The hyperfine ground state of a donor with 79 nuclei

A spin 1/2, S₁, has H = Σ A S₁·I (model values, MHz) with 1 × ⁷⁵As (I = 3/2, A = 40), 6 × ²⁹Si (I = 1/2, A = 24), 6 × ²⁹Si (I = 1/2, A = 12), 6 × ²⁹Si (I = 1/2, A = 10), 12 × ²⁹Si (I = 1/2, A = 6), 24 × ²⁹Si (I = 1/2, A = 5) and 24 × ²⁹Si (I = 1/2, A = 4). Bound the lowest energy E₀.

Bounds are rounded outwards (lower ones down, upper ones up), term by term in the sums for δ. Errors come from the printed bounds.

E₀ is at least the sum of the minima of H's parts, and for spins a ≤ b a dot product lies between −a(b+1) and ab. Nucleus by nucleus, E₀ ≥ −40×(1/2)×(3/2 + 1) − 6×24×(1/2)×(1/2 + 1) − 6×12×(1/2)×(1/2 + 1) − 6×10×(1/2)×(1/2 + 1) − 12×6×(1/2)×(1/2 + 1) − 24×5×(1/2)×(1/2 + 1) − 24×4×(1/2)×(1/2 + 1) = −473.

Call the groups' total spins S₂ to S₈. A star of bonds has no sign problem, so by Perron–Frobenius the ground state has each at its largest size, K = 3/2 for S₂, 6×1/2 = 3 for S₃, 6×1/2 = 3 for S₄, 6×1/2 = 3 for S₅, 12×1/2 = 6 for S₆, 24×1/2 = 12 for S₇ and 24×1/2 = 12 for S₈. Lieb–Mattis gives its total spin, S = |3/2 + 3 + 3 + 3 + 6 + 12 + 12 − 1/2| = 40. The collinear state gives E₀ ≤ −(1/2)×(40×3/2 + 24×3 + 12×3 + 10×3 + 6×6 + 5×12 + 4×12) = −171, and group by group E₀ ≥ −40×(1/2)×(3/2 + 1) − 24×(1/2)×(3 + 1) − 12×(1/2)×(3 + 1) − 10×(1/2)×(3 + 1) − 6×(1/2)×(6 + 1) − 5×(1/2)×(12 + 1) − 4×(1/2)×(12 + 1) = −221.5.

Slice the couplings into nested layers, each with one coupling to a sum of spins S(…):
  16 S₁·S₂ ≥ −16×(1/2)×(3/2 + 1) = −20
  12 S₁·S(2,3) ≥ −12×(1/2)×(9/2 + 1) = −33
  2 S₁·S(2,3,4) ≥ −2×(1/2)×(15/2 + 1) = −8.5
  4 S₁·S(2,3,4,5) ≥ −4×(1/2)×(21/2 + 1) = −23
  S₁·S(2…6) ≥ −1×(1/2)×(33/2 + 1) = −8.75
  S₁·S(2…7) ≥ −1×(1/2)×(57/2 + 1) = −14.75
  4 S₁·S(2…8) ≥ −4×(1/2)×(81/2 + 1) = −83
So E₀ ≥ −191.

For spin 1/2 and A > 0 the ground state has every group up and the central spin down, mixed with single flip-flops. Its energy is −ΣAK/2 − δ, where the secular equation reads δ = Σ A²K/(2ΣAK + 2δ − A). Here 2ΣAK = 684 and A²K = 40²×3/2 = 2400, 24²×3 = 1728, 12²×3 = 432, 10²×3 = 300, 6²×6 = 216, 5²×12 = 300, 4²×12 = 192. The right side falls with δ, so upper and lower bounds alternate, starting from half the largest A:
  δ ≤ 20 gives δ ≥ 2400/684 + 1728/700 + 432/712 + 300/714 + 216/718 + 300/719 + 192/720 ≥ 3.508 + 2.468 + 0.606 + 0.42 + 0.3 + 0.417 + 0.266 = 7.985
  δ ≥ 7.985 gives δ ≤ 2400/659.97 + 1728/675.97 + 432/687.97 + 300/689.97 + 216/693.97 + 300/694.97 + 192/695.97 ≤ 3.637 + 2.557 + 0.628 + 0.435 + 0.312 + 0.432 + 0.276 = 8.277
  δ ≤ 8.277 gives δ ≥ 2400/660.554 + 1728/676.554 + 432/688.554 + 300/690.554 + 216/694.554 + 300/695.554 + 192/696.554 ≥ 3.6333 + 2.5541 + 0.6274 + 0.4344 + 0.3109 + 0.4313 + 0.2756 = 8.267
  δ ≥ 8.267 gives δ ≤ 2400/660.534 + 1728/676.534 + 432/688.534 + 300/690.534 + 216/694.534 + 300/695.534 + 192/696.534 ≤ 3.6335 + 2.5542 + 0.6275 + 0.4345 + 0.311 + 0.4314 + 0.2757 = 8.2678
So E₀ ≥ −(684/4 + 8.2678) = −179.2678, and E₀ ≤ −179.267.

From above, couple spins of sizes a and b to c (a ⊗ b → c), step by step. In a coupled state Sᵢ acts as gᵢS(X) (projection theorem), with g = 1 at first. Joining X to Y adds the energy G times the product S(X)·S(Y), where G = Σ A gᵢgⱼ over the bonds between them:
  Align S(2…7) to 57/2: g = 1/19 for spin 3/2, 2/19 for spin 3, 4/19 for spin 6 and 8/19 for spin 12.
  S₁ with S(2…7), 1/2 ⊗ 57/2 → 28: product (812 − 0.75 − 840.75)/2 = −14.75, G = 40×(1/19) + 24×(2/19) + 12×(2/19) + 10×(2/19) + 6×(4/19) + 5×(8/19) = 196/19, energy −2891/19; g scales by (0.75 − 14.75)/812 = −1/58 and 59/58.
  S(1…7) with S₈, 28 ⊗ 12 → 40: product (1640 − 812 − 156)/2 = 336, G = 4×(−1/58) = −2/29, energy −672/29.
So E₀ ≤ −2891/19 − 672/29 < −175.33, with S = 40.

Diagonalizing 8 states certifies −179.2675 ≤ E₀ ≤ −179.2674 MHz. Measured from the upper end, and relative to the 8.2674 that it gains below the collinear state, the errors are 3553% for nuclei, 511% for groups, 142% for layers, <0.01% for δ's lower bound on E₀ and 48% for the coupled state. At total Sᶻ = 40, ⟨Sᶻ⟩ ≈ −0.476 for S₁, 1.489 for S₂, 2.993 for S₃, 2.998 for S₄, 2.999 for S₅, 5.999 for S₆, 11.999 for S₇ and 11.999 for S₈.